Bosons with frustrated hopping on the kagome lattice at fixed chemical potential: moment bootstrap

Each site of the infinite kagome lattice (corner-sharing triangles) holds any number of bosons, n = b†b. A site has 4 neighbours.
H = Σ_⟨ij⟩ (b_i†b_j + h.c.) + (5/2) Σ n_i(n_i − 1) − ½ Σ n_i.
Bound e, the lowest energy per site over all particle numbers.

Bounds and proved ranges are rounded outwards (lower ends down, upper ends up). Gaps come from the rounded bounds.

For a first lower bound, dropping (b_i + b_j)†(b_i + b_j) ≥ 0 from every bond leaves (5/2)n(n − 1) − (9/2)n on each site. For n = 0, 1, 2, … this convex function starts 0, −9/2, −4, 3/2, so e ≥ −9/2.

Trial states give the upper bounds −1.141 from a mean-field product with ⟨n⟩ = 0.82 and |⟨b⟩| = 0.78; −1.196 from a product of clusters of 3 sites.

The bootstrap works with the moments of a large periodic lattice's ground state, which stays a ground state when averaged over the space group, complex conjugation and the global phase. Let 1 be a neighbour of site 0, and average over the choices. Then
e = −½⟨n⟩ + (5/2)⟨b†²b²⟩ + 4⟨b₀†b₁⟩.
Minimizing this under constraints that the ground state obeys gives a lower bound. For any operators O, the matrix ⟨O†O′⟩ is positive (positivity), and ⟨[H, O]⟩ = 0 (stationarity). As no O can lower the energy, the matrix G(O, O′) = ½⟨O†[H, O′] + O′†[H, O]⟩ is positive too (stability). For example,
G(b, b) = ½⟨n⟩ − 5⟨b†²b²⟩ − 4⟨b₀†b₁⟩
G(b†, b†) = −1/2 + (19/2)⟨n⟩ + 5⟨b†²b²⟩ + 4⟨b₀†b₁⟩
G(n, n) = −4⟨b₀†b₁⟩
G(b², b²) = −4⟨b†²b²⟩ − 10⟨b†³b³⟩ − 8⟨b₀†²b₀b₁⟩
G(b†b², b†b²) = −(9/2)⟨b†²b²⟩ − (29/2)⟨b†³b³⟩ − 5⟨b†⁴b⁴⟩ − 8⟨b₀†²b₀b₁⟩ − 4⟨b₀†³b₀²b₁⟩
G(b†², b†²) = 8 + 76⟨n⟩ + 64⟨b†²b²⟩ + 10⟨b†³b³⟩ + 16⟨b₀†b₁⟩ + 8⟨b₀†²b₀b₁⟩
G(b, b†b²) = −(9/2)⟨b†²b²⟩ − 5⟨b†³b³⟩ − 4⟨b₀†²b₀b₁⟩

The first rung is positivity for the operators 1, b₀², b₀³, and b, b† and n on site 0 and its 4 neighbours. Later rungs add stationarity and stability, which grow with the moments in use, and these groups of operators with their adjoints (not counting any that the first rung has):
hops (8 operators): b_i†b_j, n_j on bonds at site 0
far (44 operators): b within three steps
two-step (28 operators): b_i†b_k for two-step paths that contain site 0, other than the hops
cubics (42 operators): b_i, n_i b_i, n_i b_j, b_i†b_j² on the hops' bonds
pairs (17 operators): b_i², b_i b_j there
quartics (25 operators): b_i†²b_i², b_i†²b_i b_j, n_i n_j there
integers: ⟨O†(n₀ − m)(n₀ − m − 1)O′⟩ is positive, for m = 0…3 and O of degree 2 or less
Each dual certificate is checked in interval arithmetic. Its residual is controlled by a priori bounds ⟨b†ᵏbᵏ⟩ ≤ 1.9, 1.8, 2.0, 2.7, … for k = 1, 2, …, which follow from G(bᵏ, bᵏ) ≥ 0.

Each row keeps the earlier constraints. Where there was a choice, the first column shows the gap that each candidate would leave, and the best was taken. Gaps to −1.196 are relative to the size of the best trial state's hopping energy, which is 1.22.
gap if added | added | moments | largest matrix | e ≥ | gap | seconds (other candidates excluded)
– | first rung | 9 | 6 | −2.501 | 107% | 0.03
– | stationarity and stability | 15 | 6 | −2.501 | 107% | 0.03
hops 53%, far 107%, two-step 81%, cubics 53%, pairs 107%, quartics 107%, integers 107% | cubics | 66 | 26 | −1.841 | 53% | 0.05
hops 43%, far 49%, two-step 51%, pairs 50%, quartics 47%, integers 42% | integers | 105 | 26 | −1.709 | 42% | 0.1
hops 39%, far 37%, two-step 42%, pairs 42%, quartics 42% | far | 222 | 48 | −1.648 | 37% | 0.3
hops 36%, two-step 37%, pairs 36%, quartics 36% | quartics | 258 | 48 | −1.630 | 36% | 0.4
hops 31%, two-step 34%, pairs 35% | hops | 773 | 48 | −1.580 | 31% | 2
two-step 27%, pairs 31% | two-step | 861 | 67 | −1.524 | 27% | 3
– | pairs | 861 | 67 | −1.522 | 27% | 3
The last rung has 104 stationarity equations. Its gap is 40% without stability, 35%* without quartics, 34% without hops, 31% without two-step, 29% without cubics, 28% without far and still 27% without any one of stationarity, integers or pairs. An asterisk means that the solver stalled short of the optimum, and the entry is the best that was certified with those constraints or some of them.

Some optimal moments of the first and last rungs follow. They are uncertified, and quantities at an optimum use their unrounded values. Extremizing a moment on the last rung, with the energy held below the best trial state's, proves a range for it. A dash marks a first-rung moment that isn't in e.
moment | first rung | last rung | proved range
⟨n⟩ | 1.00 | 0.94 | 0.62 to 1.11
⟨b†²b²⟩ | 0.00 | 0.16 | 0.02 to 0.34
⟨b₀†b₁⟩ | −0.50 | −0.36 | −0.43 to −0.22
⟨n₀n₁⟩ | – | 0.84 | 0.27 to 1.19
⟨b†³b³⟩ | – | 0.026 | −0.001 to 0.057
At the last optimum, G(b, b†b²)² ≤ G(b, b) G(b†b², b†b²) reads 0.147² ≤ 1.12 × 0.457. The bounds leave open whether the density is exactly 1. Maximizing e under the same constraints, with no trial state, gives e ≤ −0.673. In all, −1.522 ≤ e ≤ −1.196. Fitted to the last rung's moments, the operator A ≈ b₀ + 1.41n₀b₀ + 0.6 Σ_j b_j + 0.0025n₀ Σ_j b_j + 0.38 Σ_j n_j b_j has ⟨A†A⟩ = 0.024 before rounding, against 0.94 for its first term alone, so its square is a nearly tight constraint.

With stationarity, stability, cubics, integers and far added, at other chemical potentials:
coefficient of Σ n | e ≥ | trial state's e | ⟨n⟩
3/4 | −0.61 | −0.33 | 0.29 to 0.94
−7/4 | −2.99 | −2.40 | 0.80 to 1.44
−3 | −4.60 | −3.89 | 0.99 to 1.72